Hydrogen in a spherical cavity with a harmonic potential: Temple and Lehmann bounds

In atomic units, H = −½∇² − 1/r + 0.00125r² acts in the 3D continuum region r < 8, with ψ = 0 at r = 8. Enclose E, the lowest level with ℓ = 3. Levels are counted within that sector.

Bounds, including intermediate ones, are rounded outwards (lower ones down, upper ones up). Gaps and percentages come from the printed numbers.

If E < ρ ≤ E₂, the second level, then (H − E)(H − ρ) ≥ 0. That gives Temple's E ≥ ⟨H⟩ − variance/(ρ − ⟨H⟩) whenever ⟨H⟩ < ρ. The term 0.00125r² is at least 0. Removing the wall at r = 8 lowers every level, to the Coulomb level n = 3 + 2 = 5, so E₂ ≥ −1²/(2·5²) = −0.02000. A share 0.19 of the kinetic energy holds −1/r above its level n = 4, −0.03125/0.19. The other 0.81 sees the empty cavity, whose second level exceeds 0.8477, so E₂ ≥ 0.81·0.8477 − 0.03125/0.19 ≥ 0.5221. The tangent 1/r ≤ (13/8)/r² + 2/13 turns the empty cavity's Bessel order 7/2 into 3. That function's second positive zero exceeds 9.761, so E₂ ≥ 9.761²/128 − 2/13 ≥ 0.5905. Rounding down, take ρ = 0.59.

Put r = 8x and write the radial function as r³ f(x). On 0 < x < 1,
  Hf = [−25x f″ − 200f′ − (400 − 256x³)f]/(3200x).
The measure is x⁸ dx, and f needs f(1) = 0. The first three basis functions are
  f₁ = 1 − x,  Hf₁ = −(1/16)/x + 1/8 + (2/25)x² − (2/25)x³
  f₂ = x − x²,  Hf₂ = −(1/16)/x + 1/64 + (1/8)x + (2/25)x³ − (2/25)x⁴
  f₃ = x² − x³,  Hf₃ = −9/64 + (7/64)x + (1/8)x² + (2/25)x⁴ − (2/25)x⁵
i, j | ⟨fᵢ, fⱼ⟩ | ⟨fᵢ, Hfⱼ⟩ | ⟨Hfᵢ, Hfⱼ⟩
1, 1 | 1/495 | 281/457600 | 836687/2059200000
1, 2 | 1/660 | 3713/7207200 | ≈4.29012251e-4
2, 2 | 1/858 | 65323/144144000 | ≈4.69285690e-4
1, 3 | 1/858 | 2627/6006000 | ≈4.44189800e-4
2, 3 | 1/1092 | 38351/96096000 | ≈4.97948255e-4
3, 3 | 1/1365 | 73883/204204000 | ≈5.38417320e-4

Alone, f₁ has ⟨H⟩ = 2529/8320 ≈ 0.3040 and variance 0.1087. Subtracting 0.1087/0.286 ≈ 0.3801 gives E ≥ −0.077.
The 2×2 secular equation ε² − 1.19032ε + 0.218732 ≈ 0 has roots 0.22708 and 0.96325 (rounded up), so E ≤ 0.22708. Lehmann's vector, which maximizes the Temple bound, is near
  f = 6f₁ − 5f₂ = 6 − 11x + 5x²,
  Hf = −(1/16)/x + 43/64 − (5/8)x + (12/25)x² − (22/25)x³ + (2/5)x⁴,
with ⟨H⟩ = 1549/6720 ≈ 0.230506 and variance 0.0033492. Subtracting 0.0033492/0.35949 ≈ 0.009317 gives E ≥ 0.22118.
The 3×3 secular equation ε³ − 2.93284ε² + 1.94977ε − 0.300651 ≈ 0 has roots 0.22378, 0.65368 and 2.0554 (rounded up), so E ≤ 0.22378. Lehmann's vector is near
  f = 74f₁ − 113f₂ + 45f₃ = 74 − 187x + 158x² − 45x³,
  Hf = (39/16)/x + 37/32 − (589/64)x + (2309/200)x² − (374/25)x³ + (316/25)x⁴ − (18/5)x⁵,
with ⟨H⟩ ≈ 0.2237923 and variance 2.588e-5. Subtracting 2.588e-5/0.3662 ≈ 0.0000707 gives E ≥ 0.2237216.

More polynomials close the gap, which is given relative to Δ = E₂ − E ≈ 0.419:
functions | Ritz upper | Temple with Ritz's vector | Lehmann lower | gap/Δ | seconds
1 | 0.31 | −0.08 | −0.08 | 0.93 | 0.002
2 | 0.2271 | 0.1996 | 0.2214 | 0.014 | 0.002
3 | 0.223773 | 0.223689 | 0.223727 | 1.1e-4 | 0.003
4 | 0.223773 | 0.223642 | 0.223727 | 1.1e-4 | 0.004
6 | 0.223765302 | 0.223765176 | 0.223765250 | 1.2e-7 | 0.007
8 | 0.223765297675 | 0.223765297642 | 0.223765297658 | 4.1e-11 | 0.01

The lower bound that each floor gives, with three functions (the last is min Hψ/ψ for a polynomial with one node):
floor | ρ | Lehmann
free atom | −0.02 | no bound
shared kinetic energy | 0.5221 | 0.2237123
inverse-square tangent | 0.5905 | 0.2237278
local energy | 0.642 | 0.2237405
At ρ = 0.59, raising the lower bound from 0.223727 to 0.223765297658 closes 83% of the 3-function gap.

The sector's lowest level of H + g/r is concave in g, with slope ⟨1/r⟩. Local-energy bounds put it above 0.24384 at g = 0.1, above 0.20356 at g = −0.1 and below 0.22377 at g = 0. The two chords give 0.2007 ≤ ⟨1/r⟩ ≤ 0.2021.